Partition function of an Ising ferromagnet on a random graph

Spins σ = ±1 on sites a to o have H = −ΣJσσ′ over 30 bonds.
J = 1: aj, be, bk, cl, dg, dn, eh, ei, fg, fh, gh, gn, hi, hn
J = 2: ak, bj, ce, dk, ek, io, kl, ln, mo
J = 3: ai, am, an, cj, do, gl, kn
Bound ln Z at kT = 6.

Bounds are rounded outwards (lower ones down, upper ones up), and the gaps between them come from the printed numbers.

As a trial state, keep only the tree ai, am, an, bj, ce, cj, dk, do, ek, fh, gl, hn, kn, ln. Correlations multiply along it, with t₁ = tanh(1/6) = 0.1651, t₂ = tanh(1/3) = 0.3215 and t₃ = tanh(1/2) = 0.4621, so the other bonds' J⟨σσ⟩ are: aj via nkec, t₂²t₃³; ak via n, 2t₃²; be via jc, t₂²t₃; bk via jce, t₂³t₃; cl via ekn, t₂³t₃; dg via knl, t₂²t₃²; dn via k, t₂t₃; eh via kn, t₁t₂t₃; ei via kna, t₂t₃³; fg via hnl, t₁²t₂t₃; gh via ln, t₁t₂t₃; gn via l, t₂t₃; hi via na, t₁t₃²; io via ankd, 2t₂t₃⁴; kl via n, 2t₂t₃; mo via ankd, 2t₂t₃⁴. Gibbs–Bogoliubov adds (4t₂t₃ + 2t₃² + 2t₁t₂t₃ + t₁t₃² + t₂²t₃ + t₁²t₂t₃ + 2t₂³t₃ + t₂²t₃² + t₂t₃³ + t₂²t₃³ + 4t₂t₃⁴)/T to 15 ln 2 + 7 ln cosh(1/2) + 5 ln cosh(1/3) + 2 ln cosh(1/6), so ln Z ≥ 11.756. Retuning the tree's correlations gives 11.983, with kn moving most, to 0.87.

If a random tree contains each bond with probability ρ, then H is the mean of tree models with couplings J/ρ, and convexity bounds ln Z from above. With the three trees
aj, an, bk, ce, dk, eh, ei, ek, fh, gl, io, kn, ln, mo
ai, ak, am, be, bj, cj, cl, dn, do, fg, gn, hi, hn, kl
ai, am, an, bj, ce, cj, dg, do, ek, fh, gh, gl, kn, ln
equally likely, ln Z ≤ 15 ln 2 + (14/3) ln cosh(3/4) + 7 ln cosh(1/2) + (5/3) ln cosh(1) + (2/3) ln cosh(1/4) ≤ 13.187. Weighting all spanning trees by Π|J| makes ρ = |J| times the effective resistance: it runs from about 0.25 on gn to about 0.73 on am. The unrounded values give 13.201.

Any n sites can hold Σρ ≤ n − 1, and within that limit the best ρ evens out |J|/ρ. Taking the densest part each time, and then contracting it, gives the bonds among a, d, g, i, k, l, m, n, o, with Σ|J| = 33 for eight tree bonds; then aj, be, bj, bk, ce, cj, cl, eh, ei, ek, gh, hi, hn, with Σ|J| = 18 for five tree bonds; then fg, fh, with Σ|J| = 2 for one tree bond. So ln Z ≤ 15 ln 2 + 8 ln cosh(11/16) + 5 ln cosh(3/5) + ln cosh(1/3) ≤ 13.061, whatever the signs.

Splitting Z by the relative signs of some spins merges them into one, which feels the sum of their fields. Each line bounds one branch's ln Z with its own best ρ, after any constant ΣJσσ′/T among the merged spins.
k = n: field 5a + b + 3d + 2e + g + h + 4l; 1/2 + 14 ln 2 + ln cosh(5/6) + 6 ln cosh(25/36) + 5 ln cosh(3/5) + ln cosh(1/3) ≤ 12.7661
k = −n: field −a + b + d + 2e − g − h; −1/2 + 14 ln 2 + 3 ln cosh(5/9) + 9 ln cosh(14/27) + ln cosh(1/3) ≤ 10.8589
k = n = g: field 5a + b + 4d + 2e + f + 2h + 7l; 2/3 + 13 ln 2 + ln cosh(7/6) + ln cosh(5/6) + 4 ln cosh(17/24) + 5 ln cosh(3/5) + ln cosh(1/3) ≤ 12.392
k = n = −g: field 5a + b + 2d + 2e − f + l; 1/3 + 13 ln 2 + ln cosh(5/6) + 4 ln cosh(5/8) + 4 ln cosh(13/24) + 3 ln cosh(1/3) ≤ 11.117
k = −n = g: field −a + b + 2d + 2e + f + 3l; −2/3 + 13 ln 2 + 3 ln cosh(5/9) + 7 ln cosh(23/42) + 2 ln cosh(1/3) ≤ 9.896
k = −n = −g: field −a + b + 2e − f − 2h − 3l; −1/3 + 13 ln 2 + 3 ln cosh(5/9) + 7 ln cosh(11/21) + ln cosh(1/2) + ln cosh(1/3) ≤ 10.213
The table sums Z over these branches and those of further splits, giving each its own retuned tree for the lower bound. The spins are picked greedily for the upper bound, in an untimed search. Gaps are relative to ln Z − 15 ln 2, which by enumeration is 1.937.
spins merged | ln Z ≥ | ln Z ≤ | gap | time
kn | 12.075 | 12.905 | 43% | 0.2 s
kng | 12.122 | 12.781 | 34% | 0.3 s
kngi | 12.179 | 12.701 | 27% | 0.5 s
kngid | 12.222 | 12.601 | 20% | 0.9 s
kngidm | 12.245 | 12.537 | 15% | 2 s
kngidme | 12.271 | 12.475 | 11% | 2 s
kngidmej | 12.321 | 12.391 | 3.6% | 4 s

Of nine rings of 3 bonds, none is frustrated; of 17 rings of 4 bonds, none is frustrated. Enumeration gives the levels −53 (×2), −49 (×2), −45 (×2), −43 (×6), … and ln Z = 12.334. Bethe's choice ρ = 1 gives 11.923, which the bounds already show to be too low. At other temperatures, without branching, ln Z is bounded as follows.
T | tree ≥ | exact | reweighted ≤
24 | 10.47 | 10.50 | 10.58
12 | 10.72 | 10.83 | 11.10
3 | 18.84 | 18.94 | 19.53
3/2 | 36.10 | 36.10 | 36.17